The 1sσ level of PO²²⁺ at R = 0.15 bohr

An electron in ℝ³ has H = −½Δ − 15/r_A − 8/r_B in atomic units, with A and B fixed 0.15 apart. In ξ = (r_A+r_B)/0.15 and η = (r_B−r_A)/0.15, 1sσ has axial angular momentum m = 0, no node in ξ and no node in η. We enclose the 1sσ eigenvalue E.

Bounds are rounded outwards (lower ones down, upper ones up). Gaps and percentages come from the printed numbers, unless stated otherwise.

At R = 0 the level is the 1s state of charge 23, at −529/2. At large R, 1sσ becomes A's n = 1 parabolic state with n₁ = 0, n₂ = 0, at −225/2.

With E = −(800/9)p², 2r_Ar_B(H−E) splits into
X = −∂(ξ²−1)∂ + p²(ξ²−1) − 3.45ξ on ξ > 1 and Y = −∂(1−η²)∂ + p²(1−η²) − 1.05η on |η| < 1.
Let α be X's lowest eigenvalue, and β Y's lowest. Both grow with p, and they cancel at the p of 1sσ. So any p and λ with α ≥ λ ≥ −β prove E ≥ −(800/9)p², and the reverse inequalities prove the reverse.

For a lower bound take p = 1.385 and λ = −0.95, and put ν = 3.45/2p = 345/277 and x = 2.77(ξ−1). Expand in Laguerre functions, f = e^(−x/2) Σ cₖLₖ(x). X is the diagonal 5.54(k+1/2) − ν(ν−1) − 3.45, plus D†D with D = x d/dx + x/2 − 68/277. D†D is a sum of squares that link neighbouring k. Dropping the squares that reach k ≥ 2 can only lower X + 0.95. It leaves a diagonal tail ≥ 11.0 and this form, exact in the proof and rounded here:
−0.03575c₀² + 5.504c₁² + (0.2455c₀ + c₁)².
Gaussian elimination, here and below on the exact form, gives the pivots 0.0245 (c₀), 4.05 (c₁). Each negative one counts an eigenvalue under λ, and with no negative pivot, α ≥ −0.95.

On series Σ (2l+1)uₗPₗ(η) of Legendre polynomials, Y − 0.95 has the form Σ [(2l+1)(l²+l−2)uₗ² + 1.05(l+1)(uₗ−uₗ₊₁)² + 1.918225(l+1)(l+2)(uₗ−uₗ₊₂)²/(2l+3)]. Dropping the squares that reach l ≥ 4 leaves a tail ≥ 18 and this symmetric 4×4 band matrix:
l | diagonal | to l+1 | to l+2 | pivot
0 | 0.3288 | −1.05 | −1.279 | 0.329
1 | 5.452 | −2.1 | −2.302 | 2.10
2 | 26.53 | −3.15 | – | 3.34
3 | 75.45 | – | – | 43.4
With no negative pivot, β ≥ 0.95 and E ≥ −(800/9)(1.385)² ≥ −170.6.

For an upper bound keep every square, but set the coefficients with k ≥ 2 or l ≥ 4 to zero, which can only raise α and β. At p = 1.37, λ = −0.96 and ν = 345/274, X + 0.96 gives
−0.07627c₀² + 5.404c₁² + (0.2591c₀ + c₁)² + (−0.7409c₁)²,
which is about −0.0091 at (c₀, c₁) = (1, 0), so α < −0.96. Y − 0.96 gives Σ [(2l+1)(l²+l−2.01)uₗ² + 1.05(l+1)(uₗ−uₗ₊₁)² + 1.8769(l+1)(l+2)(uₗ−uₗ₊₂)²/(2l+3)], which is about −0.73 at (u₀, u₁, u₂, u₃) = (14, 3, 1, 0). So β < 0.96 and E < −166.8.

Keeping N Laguerre and L Legendre terms, and tuning p, gives these bounds on E. The spreads are the distances between the two bounds on α, and on β, at the true p.
N | L | α spread | β spread | lower | upper | gap/(−E) | time
0 | 0 | – | – | −419 | none | – | 4 ms
2 | 2 | 0.0008 | 1 | −295 | −163 | 78% | 7 ms
2 | 4 | 0.0008 | 0.01 | −169.23 | −168.55 | 0.40% | 6 ms
2 | 6 | 0.0008 | 8×10⁻⁶ | −168.608 | −168.564 | 0.026% | 6 ms
3 | 6 | 3×10⁻⁵ | 8×10⁻⁶ | −168.5754 | −168.5731 | 0.0014% | 6 ms
4 | 8 | 3×10⁻⁶ | 1×10⁻⁹ | −168.57370 | −168.57355 | 8.9×10⁻⁵% | 6 ms
5 | 8 | 3×10⁻⁷ | 1×10⁻⁹ | −168.573603 | −168.573588 | 8.9×10⁻⁶% | 6 ms
The first row, with no squares, solves 2p + 1.725/p − 2.975625/p² = 4.5. With long cuts but one whole group of squares omitted, the bound is −286 without p²(1−η²) (70% too low), −214 without 1.05(1−η) (27% too low) and −171.4 without D†D (1.7% too low).

Uncertified, the eigenfunctions of X and Y for 1sσ have ⟨ξ⟩ = 1.391, ⟨ξ²⟩ = 2.083, ⟨η⟩ = 0.427 and ⟨η²⟩ = 0.442. So ⟨1/r_A⟩ = (40/3)(1.391 + 0.427)/(2.083 − 0.442) = 14.8, ⟨1/r_B⟩ = (40/3)(1.391 − 0.427)/(2.083 − 0.442) = 7.83. Their unrounded values give ⟨−½Δ⟩ = 115 and, by the virial theorem, dE/dR = 354.

Stretching PO²²⁺ in 1sσ, cuts that reach a gap of 0.01% before rounding give:
R | p | N | L | E
0.08 | 0.81 | 3 | 5 | [−203.69, −203.67]
0.15 | 1.4 | 3 | 6 | [−168.58, −168.57]
0.25 | 2.1 | 3 | 7 | [−145.53, −145.52]
0.4 | 3.3 | 2 | 8 | [−132.65, −132.63]
0.6 | 4.8 | 2 | 9 | [−125.87, −125.85]
1.2 | 9.3 | 2 | 12 | [−119.18, −119.16]